A particle in a polyomino of 14 squares

A B C ·
D E F ·
G H I J
K L M N

A to N are unit squares. Bound the lowest eigenvalue λ of the continuum −∇² in the lettered region, with ψ = 0 on its walls. Where is the coarse lower bound's slack?

Bounds are rounded outwards (lower ones down, upper ones up). Gaps come from the printed bounds.

Enlarging the region lowers λ, so the enclosing 4×4 box gives λ ≥ π²(1/16 + 1/16) ≥ 1.233. Rounding it into a disc of the same area 14 also lowers it (Faber–Krahn), so λ ≥ 2.4048²π/14 ≥ 1.297. Along a wall-to-wall chord of length ℓ, the kinetic energy is at least π²/ℓ² per unit probability. Summed over the axis-parallel chords through a point, 1/ℓ² is 1/16 + 1/16 = 1/8 in G, H, I, K, L and M; 1/16 + 1/9 = 25/144 in A, B, C, D, E and F; 1/16 + 1/4 = 5/16 in J and N. So λ ≥ π²/8 ≥ 1.233.

The inscribed 3×4 rectangle ABCDEFGHIKLM gives λ ≤ 25π²/144 ≤ 1.714. A better trial state mixes the normalized ground states of two rectangles, each extended by zero: u₁ on ABCDEFGHIKLM (3×4, level 1.714) and u₂ on GHIJKLMN (4×2, level 3.085). Where they overlap, (∫uᵢuⱼ, ∫∇uᵢ·∇uⱼ) is (0.534, 0.660) for u₁u₂. These are rounded to the safe side, and ψ = 5u₁ + u₂ has ∫ψ² ≥ 31.34 and ∫|∇ψ|² ≤ 52.535, so λ ≤ 1.677.

Hersch's method gives each shared edge its own number p, and adds p∫ψ² over that edge to the energy on one side and −p∫ψ² on the other, which changes nothing in total. Each square then separates into intervals with these Robin coefficients at their ends (∞ at walls), and λ is at least the lowest square's level. The table gives each interval's two coefficients and its ground state, with rounded constants and coordinates measured within the square, and adds up the exact levels, each rounded down.

square | x ends: ground state | y ends: ground state | level ≥
A | (∞, −0.64): sin(1.00x) | (−0.81, ∞): sin(0.741(1−y)) | 1.005 + 0.548 = 1.553
B | (0.64, 0.6): cos(1.06x − 0.54) | (−0.85, ∞): sin(0.661(1−y)) | 1.121 + 0.436 = 1.557
C | (−0.6, ∞): sin(1.05(1−x)) | (−0.85, ∞): sin(0.661(1−y)) | 1.108 + 0.436 = 1.544
D | (∞, −0.66): sin(0.976x) | (−0.04, 0.81): cos(0.763y + 0.052) | 0.953 + 0.582 = 1.535
E | (0.66, 0.43): cos(0.994x − 0.59) | (−0.08, 0.85): cos(0.744y + 0.11) | 0.988 + 0.554 = 1.542
F | (−0.43, ∞): sin(1.24(1−x)) | (−0.45, 0.85): sin(0.124(1−y) + 0.15) | 1.527 + 0.015 = 1.542
G | (∞, −0.68): sin(0.949x) | (0.76, 0.04): cos(0.806y − 0.76) | 0.900 + 0.649 = 1.549
H | (0.68, 0.29): cos(0.932x − 0.63) | (0.72, 0.08): cos(0.819y − 0.72) | 0.868 + 0.670 = 1.538
I | (−0.29, 1.58): sin(0.758(1−x) + 0.45) | (0.6, 0.45): cos(0.980y − 0.55) | 0.574 + 0.960 = 1.534
J | (−1.58, ∞): sinh(1.40(1−x)) | (0.58, ∞): sin(1.87(1−y)) | −1.956 + 3.501 = 1.545
K | (∞, −0.69): sin(0.935x) | (∞, −0.76): sin(0.828y) | 0.874 + 0.686 = 1.560
L | (0.69, 0.17): cos(0.866x − 0.67) | (∞, −0.72): sin(0.891y) | 0.750 + 0.794 = 1.544
M | (−0.17, 0.87): cos(0.667x + 0.25) | (∞, −0.6): sin(1.05y) | 0.445 + 1.108 = 1.553
N | (−0.87, ∞): sin(0.616(1−x)) | (∞, −0.58): sin(1.08y) | 0.380 + 1.159 = 1.539

Hence λ ≥ 1.534, set by I. Subdividing tightens this. Each row below uses the optimal p on its grid for the lower bound, and Rayleigh–Ritz with piecewise biquadratic functions for the upper one. Graded parts grow as 1:3:5:… from both ends.

parts per side | numbers p | functions | lower | upper | gap/upper | time
1 | 20 | 41 | 1.542 | 1.588 | 2.9% | 10 ms
2 equal | 96 | 193 | 1.560 | 1.583 | 1.5% | 30 ms
4 equal | 416 | 833 | 1.5711 | 1.5810 | 0.63% | 60 ms
8 equal | 1728 | 3457 | 1.5761 | 1.5804 | 0.27% | 0.2 s
8 graded | 1728 | 3457 | 1.5776 | 1.5800 | 0.15% | 0.2 s
16 graded | 7040 | 14081 | 1.57925 | 1.57991 | 0.042% | 0.8 s

The certificate's 1.534 closes 84% of the gap between Faber–Krahn's 1.297 and the upper bound 1.57991.

With undivided squares, the best p makes all 14 levels equal, and their Lagrange multipliers act as probabilities. On the best trial state the 14 inequalities have a total slack of 1.57991 − 1.542 ≈ 0.038. The shares, uncertified, are:

square | multiplier | trial probability | slack
H | 23.5% | 24.3% | 1.7%
E | 20.8% | 21.1% | 1.2%
I | 14.6% | 13.2% | 72.6%
F | 8.0% | 7.8% | 11.2%
G | 6.4% | 6.8% | 0.1%
D | 6.0% | 6.3% | <0.1%
L | 5.7% | 6.0% | 0.2%
B | 4.2% | 4.3% | 0.1%
M | 4.5% | 4.2% | 2.1%
K | 1.5% | 1.6% | <0.1%
C | 1.4% | 1.5% | <0.1%
A | 1.3% | 1.3% | <0.1%
J | 1.3% | 1.0% | 10.0%
N | 0.8% | 0.6% | 0.8%